Bounds on BHeH⁶⁺ (line with spacings R and 2R, R = 1 bohr) carried over from other molecules

Two electrons move in the continuum around fixed nuclei: He, H and B lie on a line in that order, with spacings R and 2R, where R = 1. In atomic units Ĥ = h₁ + h₂ + 1/r₁₂, with h = −∇²/2 − 2/r_He − 1/r_H − 5/r_B. Energies omit the nuclear repulsion, 2/1 + 5/2 + 10/3 ≈ 7.833. The point group is C∞v, of whose rotations about the z axis only multiples of 45° are used to sort the states. How well do certified results for other charges and sizes bound the energy E of its lowest singlet and triplet, with no new integral?

Bounds are rounded outwards (lower ones down, upper ones up), with L/κ and its weighted sum rounded down. Percentages come from the printed numbers.

Let another molecule have the certified lower bound L, and fit on some of these centres when enlarged κ times. Scaling gives κT − ΣZ/r + 1/r₁₂ ≥ L/κ with its charges Z, where T is the kinetic energy. From a library of solved molecules of comparable charge and size, a linear program picks some, with weights w that use no more repulsion than Ĥ has (Σw ≤ 1), and leave a share t = 1 − Σwκ ≥ 0 of T. If charges totalling z are still missing, they and tT are bounded like a hydrogenic atom, which costs z²/t for singlets and 5z²/(8t) for triplets. Then E is at least Σ wL/κ less that cost. Each row names a molecule, its charges and the centres that it is put on, and κ is the first two centres' distance here over that in the molecule (rounded up if irrational).

singlets of diatomics | L | κ | Z at He | Z at H | Z at B | L/κ | w
Be₂⁶⁺ (4, 4) on He, B | −18.805 | 3/2.5 = 1.2 | 4 | 0 | 4 | −15.671 | 0.5
BLi⁶⁺ (5, 3) on B, H | −24.434 | 2/2.5 = 0.8 | 0 | 3 | 5 | −30.543 | 0.25
NH⁶⁺ (7, 1) on B, H | −45.582 | 2/2.5 = 0.8 | 0 | 1 | 7 | −56.978 | 0.25
weighted sum |  | 1 | 2 | 1 | 5 | −29.7158 | 1

No charge is missing, so E ≥ −29.7158.

singlets of up to three centres | L | κ | Z at He | Z at H | Z at B | L/κ | w
CH₂⁶⁺ (1, 1, 6) on He, H, B | −34.074 | 1/1 = 1 | 1 | 1 | 6 | −34.074 | 0.5
BeLiH⁶⁺ (3, 1, 4) on He, H, B | −16.666 | 1/1 = 1 | 3 | 1 | 4 | −16.666 | 0.5
weighted sum |  | 1 | 2 | 1 | 5 | −25.3700 | 1

No charge is missing, so E ≥ −25.3700. From above, the library's best singlet trial function for this shape, that of BH₂⁵⁺ (1, 1, 5) on He, H, B, with κ = 1, has T ≤ 22.027, 1/r₁₂ ≤ 2.815 and Σ1/r ≥ 0.667 at He, 1.001 at H and 9.374 at B, so E ≤ 22.027 + (2.815 − 2·0.667 − 1.001 − 5·9.374) ≤ −24.363.

triplets of diatomics | L | κ | Z at He | Z at H | Z at B | L/κ | w
Be₂⁶⁺ (4, 4) on He, B | −18.805 | 3/2.5 = 1.2 | 4 | 0 | 4 | −15.671 | 0.5
BLi⁶⁺ (5, 3) on B, H | −19.815 | 2/2.5 = 0.8 | 0 | 3 | 5 | −24.769 | 0.25
NH⁶⁺ (7, 1) on B, H | −30.191 | 2/2.5 = 0.8 | 0 | 1 | 7 | −37.739 | 0.25
weighted sum |  | 1 | 2 | 1 | 5 | −23.4625 | 1

No charge is missing, so E ≥ −23.4625.

triplets of up to three centres | L | κ | Z at He | Z at H | Z at B | L/κ | w
CH₂⁶⁺ (1, 1, 6) on He, H, B | −23.309 | 1/1 = 1 | 1 | 1 | 6 | −23.309 | 0.5
BeLiH⁶⁺ (3, 1, 4) on He, H, B | −16.049 | 1/1 = 1 | 3 | 1 | 4 | −16.049 | 0.5
weighted sum |  | 1 | 2 | 1 | 5 | −19.6790 | 1

No charge is missing, so E ≥ −19.6790. From above, the library's best triplet trial function for this shape, that of CHeH⁷⁺ (2, 1, 6) on He, H, B, with κ = 1.25, has T ≤ 20.188, 1/r₁₂ ≤ 0.702 and Σ1/r ≥ 1.765 at He, 2.143 at H and 6.747 at B, so E ≤ 20.188/1.25² + (0.702 − 2·1.765 − 2.143 − 5·6.747)/1.25 ≤ −18.044.

Solving this system directly shows the losses. In brackets is each bound's distance from the direct upper bound, relative to the ionization energy (the ion's ground energy, from a separate trial function, less this level's upper bound: −13.667 + 24.366 = 10.699 for ¹Σ⁺, −13.667 + 18.207 = 4.540 for ³Σ⁺):

spin | direct enclosure | direct, without electron repulsion | carried lower bounds | carried upper bound
singlet | [−24.36661409, −24.36660416] | −27.338 (28%) | −29.7158 (50%), −25.3700 (9.4%) | −24.363 (0.034%)
triplet | [−18.207485, −18.207162] | −18.682 (10%) | −23.4625 (116%), −19.6790 (32%) | −18.044 (3.6%)

The carried bounds alone put the triplet at least 4.6840 above the singlet.